20 spin-polarized electrons on Haldane's sphere at 2l = 29 with V₁ repulsion

N = 20 spin-polarized electrons share the 30 orbitals of one Landau level on a sphere, a finite shell with l = 29/2. That is one flux quantum below the value 2l = (3/2) N of the conjugate Laughlin ν = 2/3 state. With n_m the number of pairs of angular momentum 2l − m (m odd), and Haldane's pseudopotentials V_m as coefficients,
H = n₁.
Bound the ground-state energy E.

Bounds are rounded outwards (lower ones down, upper ones up), and the certificate's constant down. Gaps come from the printed numbers.

The 15 numbers n_m ≥ 0 sum to 190. Spread evenly over the pair states they give 24.90, the mean energy of all 3.0×10⁷ states. The occupations 011111100001111111110000111110 of the L_z orbitals give E ≤ 21.07. An unrestricted determinant (0.3 s) gives E ≤ 20.32. Gaps to the best upper bound are given as shares of the 4.58 gained below that mean.

Minimizing ⟨H⟩ over mean n_m, under conditions that every state obeys, bounds E from below. The rank-k density multipole has the square G_k = 20 + 2 Σ R_k(m) n_m ≥ 0, where the 6j symbol in R_k(m) = 30(−1)^m{29/2 29/2 29−m; 29/2 29/2 k} makes it a polynomial in x = (29 − m)(30 − m)/449.5 − 1: R₁ = x, R₂ = (2697 x² + 6 x − 899)/1792. The ten holes form h_m = n_m − (1/3) w_m ≥ 0 pairs in a channel of w_m states, so n₁ ≥ 19, n₃ ≥ 53/3, n₅ ≥ 49/3 and so on.
The G_k with k ≤ 3 leave the bound at the trivial 0.
With G₁, …, G₄ alone, the minimum 3.12 has n₁ ≈ 3.12, n₃ ≈ 72.07, n₁₁ ≈ 28.27, n₁₃ ≈ 66.60 and n₂₉ ≈ 19.94, where R₄ ≈ −0.194, −0.391, 0.185, −0.096, 1.000 and G₁ = G₂ = G₃ = G₄ = 0. Dually, with rounded multipliers, every V_m ≥ 0.1484 + 0.5811 R₁ + 0.7801 R₂ + 0.7472 R₃ + 0.3998 R₄, and Σ R_k n_m ≥ −10, so E ≥ 190·0.1484 − 10·2.5082 ≥ 3.11.
With G₁, …, G₅ alone, the minimum 10.53 has n₁ ≈ 10.536, n₃ ≈ 54.51, n₉ ≈ 40.57, n₁₁ ≈ 38.39, n₁₉ ≈ 15.94 and n₂₁ ≈ 30.05, where R₅ ≈ −0.391, −0.099, −0.105, −0.335, 0.422, 0.329 and G₁ = G₂ = G₃ = G₄ = G₅ = 0. Dually, again with rounded multipliers, every V_m ≥ 0.2086 + 0.6072 R₁ + 0.8135 R₂ + 0.7823 R₃ + 0.5006 R₄ + 0.2092 R₅, so E ≥ 190·0.2086 − 10·2.9128 ≥ 10.50.
With G₁, …, G₆ alone, the minimum 11.40 has n₁ ≈ 11.40, n₃ ≈ 51.95, n₉ ≈ 61.15, n₁₁ ≈ 8.36, n₁₇ ≈ 26.68, n₁₉ ≈ 22.50 and n₂₉ ≈ 7.95, where R₆ ≈ −0.463, 0.218, −0.302, −0.024, 0.044, −0.288, 1.000 and G₁ = G₂ = G₃ = G₄ = G₅ = G₆ = 0.
With G₁, …, G₁₀ alone, the minimum 11.73 has n₁ ≈ 11.737, n₃ ≈ 50.50, n₇ ≈ 8.83, n₉ ≈ 49.29, n₁₃ ≈ 20.05, n₁₅ ≈ 9.82, n₁₉ ≈ 18.89, n₂₁ ≈ 16.25 and n₂₉ ≈ 4.64, where R₁₀ ≈ −0.156, −0.212, 0.072, −0.254, 0.183, −0.226, 0.260, 0.210, 1.000 and G₁ = G₂ = G₃ = G₄ = G₅ = G₆ = G₉ = G₁₀ = 0.
Each row gives the bound, and the multipole that its minimum violates most, both from unrounded n_m.
conditions | E ≥ | gap | worst multipole | time
G_k, k ≤ 3 | 0.00 | 444% | G₄ = −96 | 1 ms
G_k, k ≤ 4 | 3.12 | 376% | G₅ = −94 | 2 ms
G_k, k ≤ 5 | 10.53 | 214% | G₆ = −27 | 3 ms
G_k, k ≤ 6 | 11.40 | 195% | G₉ = −35 | 3 ms
G_k, k ≤ 8 | 11.40 | 195% | G₉ = −35 | 4 ms
G_k, k ≤ 10 | 11.73 | 188% | G₁₁ = −46 | 6 ms
G_k, k ≤ 12 | 12.51 | 171% | G₁₃ = −32 | 7 ms
G_k, k ≤ 16 | 14.04 | 137% | G₂₂ = −2.4 | 20 ms
G_k, k ≤ 20 | 14.05 | 137% | G₂₁ = −1.4 | 20 ms
G_k, k ≤ 28 | 14.05 | 137% | all ≥ 0 | 30 ms
all G_k, holes | 19.00 | 29% | all ≥ 0 | 60 ms

A rounded certificate for the full linear program subtracts
h₁
from H, leaving the constant 19.00000 and pair energies ≥ 0.00000. So E ≥ 0 + 19.00000 ≥ 19.00. The best trial state's excess of 1.32 over that sits, by unrounded values, in h₁ (100%).

For cubic O, O†O + OO† has no three-body part, so it constrains the n_m too. Its positivity for O = a†a†a† (T1: 39 blocks up to 5×5, 80 ms) leaves the bound as it is. Adding O = a†a†a (T2: 43 blocks up to 15×15, 0.2 s) leaves the bound as it is. In all, 19.00 ≤ E ≤ 20.32.

The mean n_m for m ≤ 19 at each optimum, and the structure factor from all the unrounded n_m (uncertified):
m | x | spread evenly | linear program | best trial
1 | 0.81 | 24.90 | 19.00 | 20.32
3 | 0.56 | 23.15 | 26.92 | 24.13
5 | 0.33 | 21.40 | 16.33 | 24.32
7 | 0.13 | 19.66 | 28.46 | 20.15
9 | −0.07 | 17.91 | 19.77 | 16.77
11 | −0.24 | 16.16 | 12.33 | 15.22
13 | −0.39 | 14.41 | 11.00 | 14.62
15 | −0.53 | 12.67 | 13.28 | 13.65
17 | −0.65 | 10.92 | 14.64 | 11.80
19 | −0.76 | 9.17 | 10.17 | 9.57
G_k/20 for k = 1, …, 12, linear program: 0, 0, 0, 0.55, 0.71, 0.53, 0.04, 1.40, 0.62, 0.25, 0, 0.05.
Best trial: 0.03, 0.10, 0.17, 0.26, 0.70, 0.70, 0.44, 0.45, 0.46, 0.44, 0.41, 0.37.

Adding ⟨H⟩ ≤ 20.32 and extremizing each quantity proves that every ground state has 20.72 ≤ ⟨n₃⟩ ≤ 31.34, 2.81 ≤ ⟨G₆⟩ ≤ 31.01 and G₁ ≤ 11.2. As L(L + 1) = 224.75 G₁, its angular momentum is L ≤ 49, out of a possible 100.